Ground-state phase diagram of the Ising model on the hyperkagome lattice

The infinite hyperkagome lattice has sites (1,−1,−1), (2,0,−1), (−1,1,−1), (1,0,0), (0,1,0), (−1,2,0), (−1,−1,1), (0,0,1), (2,2,1), (0,−1,2), (2,1,2), (1,2,2), repeated with periods (4,0,0), (0,4,0) and (0,0,4), with metric R² = x² + y² + z². Each site has a spin σ = ±1, and H = Σ J σᵢσⱼ, counting each pair once, with couplings labelled by symmetry class.

class | R² | example | pairs per site
1 | 2 | (1,0,0) to (0,1,0) | 2
2′ | 6 | (1,0,0) to (−1,−1,1) | 1
2″ | 6 | (0,1,0) to (2,2,1) | 1

Bound the ground-state energy per site, E₀, for all real J₁, J₂′ and J₂″.

With spatial averages C = ⟨σᵢσⱼ⟩, the energy per site is E = 2J₁C₁ + J₂′C₂′ + J₂″C₂″. An inequality that holds in every state of a small cluster can be averaged over all the cluster's symmetry images. That makes it a linear constraint on these moments in any configuration, periodic or not. Below, a, b, c, … are the values on a cluster's sites, in order, and brackets give the classes of their pairs.

On the triangle a (1,−1,−1), b (1,0,0), c (0,1,0) [ab, bc in class 1; ac in 2′], ⟨(a−b+c)²⟩ = 3 − 4C₁ + 2C₂′ ≥ 1, as the sum is odd, so L₁ = 1 − 2C₁ + C₂′ ≥ 0.
On the equilateral triangle a (1,0,0), b (3,−1,1), c (2,1,2) [all pairs in class 2″], (a+b+c)² ≥ 1 gives L₂ = 1 + 3C₂″ ≥ 0.
On the sites of L₁, (a+b+c)² ≥ 1 gives L₃ = 1 + 2C₁ + C₂′ ≥ 0.
On (1,0,0), (0,1,0), (0,0,1) [all pairs in class 1], (a+b+c)² ≥ 1 gives L₄ = 1 + 3C₁ ≥ 0.
On a (2,0,−1), b (1,0,0), c (0,1,0), d (2,2,1), e (3,2,0) [ab, bc, de in 1; ea in 2′; cd in 2″], one of a = b, b = c, c ≠ d, d = e, e = a must fail. Their failure rates obey 3(1 − C₁)/2 + (1 + C₂″)/2 + (1 − C₂′)/2 ≥ 1, or L₅ = 3 − 3C₁ − C₂′ + C₂″ ≥ 0.
On a (1,0,0), b (0,1,0), c (−2,2,1), d (−2,1,2), e (−1,−1,1) [ab, cd in 1; bc, ea in 2′; de in 2″], one of a = b, b = c, c = d, d ≠ e, e = a must fail. Their failure rates obey 2(1 − C₁)/2 + 2(1 − C₂′)/2 + (1 + C₂″)/2 ≥ 1, or L₆ = 3 − 2C₁ − 2C₂′ + C₂″ ≥ 0.

These, with the obvious 1 − C₂′ ≥ 0 and 1 − C₂″ ≥ 0, enclose a polytope with 10 vertices. As E is linear, its least value at a vertex bounds E₀ from below.

vertex | k with Lₖ = 0 | C₁ | C₂′ | C₂″ | E
I | 1, 5, 6 | 1 | 1 | 1 | 2J₁ + J₂′ + J₂″
II | 4 | −1/3 | 1 | 1 | (3J₂′ + 3J₂″ − 2J₁)/3
III | 2, 3, 4 | −1/3 | −1/3 | −1/3 | (−2J₁ − J₂′ − J₂″)/3
IV | 2, 6 | 1/3 | 1 | −1/3 | (2J₁ + 3J₂′ − J₂″)/3
V | 1, 3 | 0 | −1 | 1 | J₂″ − J₂′
VI | 1, 2, 3 | 0 | −1 | −1/3 | (−3J₂′ − J₂″)/3
VII | 2, 4 | −1/3 | 1 | −1/3 | (3J₂′ − 2J₁ − J₂″)/3
VIII | 3, 4 | −1/3 | −1/3 | 1 | (3J₂″ − 2J₁ − J₂′)/3
IX | 1, 2, 5 | 11/15 | 7/15 | −1/3 | (22J₁ + 7J₂′ − 5J₂″)/15
X | 2, 5, 6 | 2/3 | 2/3 | −1/3 | (4J₁ + 2J₂′ − J₂″)/3

Periodic structures realize these:
I: σ = +1 everywhere.
II: σ = −1 only where x + 2y ≡ 2, 3 mod 4 (12-site cell).
III: σ = −1 only at (1,0,0), (3,2,0), (2,2,1), (1,2,2), (0,3,2), (3,1,3), with periods (4,0,0), (0,4,0), (0,0,4) (12-site cell).
IV: σ = −1 only at (2,1,−2), (3,1,−1), (3,−2,0), (1,0,0), (2,−2,1), (3,−1,1), (0,0,1), (1,−2,2), (0,−1,2), (1,−1,3), (2,0,3), (0,1,4), with periods (4,0,0), (0,4,4), (0,4,−4) (24-site cell).
V: σ = −1 only at (2,0,−1), (1,0,0), (0,1,0), (−1,2,0), (0,0,1), (2,2,1), (−1,3,1), (0,−1,2), (2,1,2), (1,2,2), (1,−1,3), (−1,1,3), with periods (4,4,0), (4,0,4), (0,4,4) (24-site cell).
VI: σ = −1 only at (1,2,−2), (2,0,−1), (1,3,−1), (1,0,0), (0,0,1), (2,2,1), (2,1,2), (0,3,2), (3,1,3), (0,1,4), (3,2,4), (3,3,5), with periods (4,0,0), (0,4,0), (0,0,8) (24-site cell).
VII: σ = −1 only at (2,0,−1), (3,1,−1), (3,2,0), (2,−2,1), (0,0,1), (3,3,1), (1,−2,2), (2,1,2), (0,3,2), (1,−1,3), (1,0,4), (0,1,4), with periods (4,0,0), (0,4,4), (0,4,−4) (24-site cell).
VIII: σ = −1 only at (2,1,−2), (2,0,−1), (3,−2,0), (0,1,0), (0,0,1), (2,2,1), (3,3,1), (1,2,2), (0,3,2), (1,−1,3), (3,1,3), (1,0,4), with periods (4,0,0), (0,4,4), (0,4,−4) (24-site cell).

No structure was found for IX or X, so the bounds do not meet everywhere. At J₁ = −1, J₂′ = −1, J₂″ = 1, for example, X and I give −7/3 ≤ E₀ ≤ −2, a gap of 8.3% of the range of the realized vertices' energies, −2 to 2. A structure found away from the vertices narrows this gap. A realized vertex is a ground state wherever no adjacent vertex (in brackets) is lower, for example:
II: J₁ ≥ 0 (I), J₂″ ≤ 0 (VII), J₂′ ≤ 0 (VIII).
III: J₁ ≥ J₂′ (VI), J₂′ ≥ 0 (VII), J₂″ ≥ 0 (VIII).
IV: J₁ + J₂″ ≥ 0 (I), J₁ ≤ 0 (VII), 2J₁ ≥ J₂′ (X).
V: J₁ + J₂′ ≥ 0 (I), J₂″ ≤ 0 (VI), J₂′ ≥ J₁ (VIII).
VI: J₂′ ≥ J₁ (III), J₂″ ≥ 0 (V), J₁ + J₂′ ≥ 0 (IX).
VII: J₂″ ≥ 0 (II), J₂′ ≤ 0 (III), J₁ ≥ 0 (IV).
VIII: J₂′ ≥ 0 (II), J₂″ ≤ 0 (III), J₁ ≥ J₂′ (V).

The last table starts from the box in which each moment has its own range, and admits the Lₖ by cluster size. It counts the region's vertices and those that a structure realizes. The searches whose results were kept took 0.4 s.

inequalities | vertices | realized | relative volume
none | 8 | 1 | 3.99
up to 3 sites | 8 | 7 | 1.03
up to 5 sites | 10 | 8 | 1.00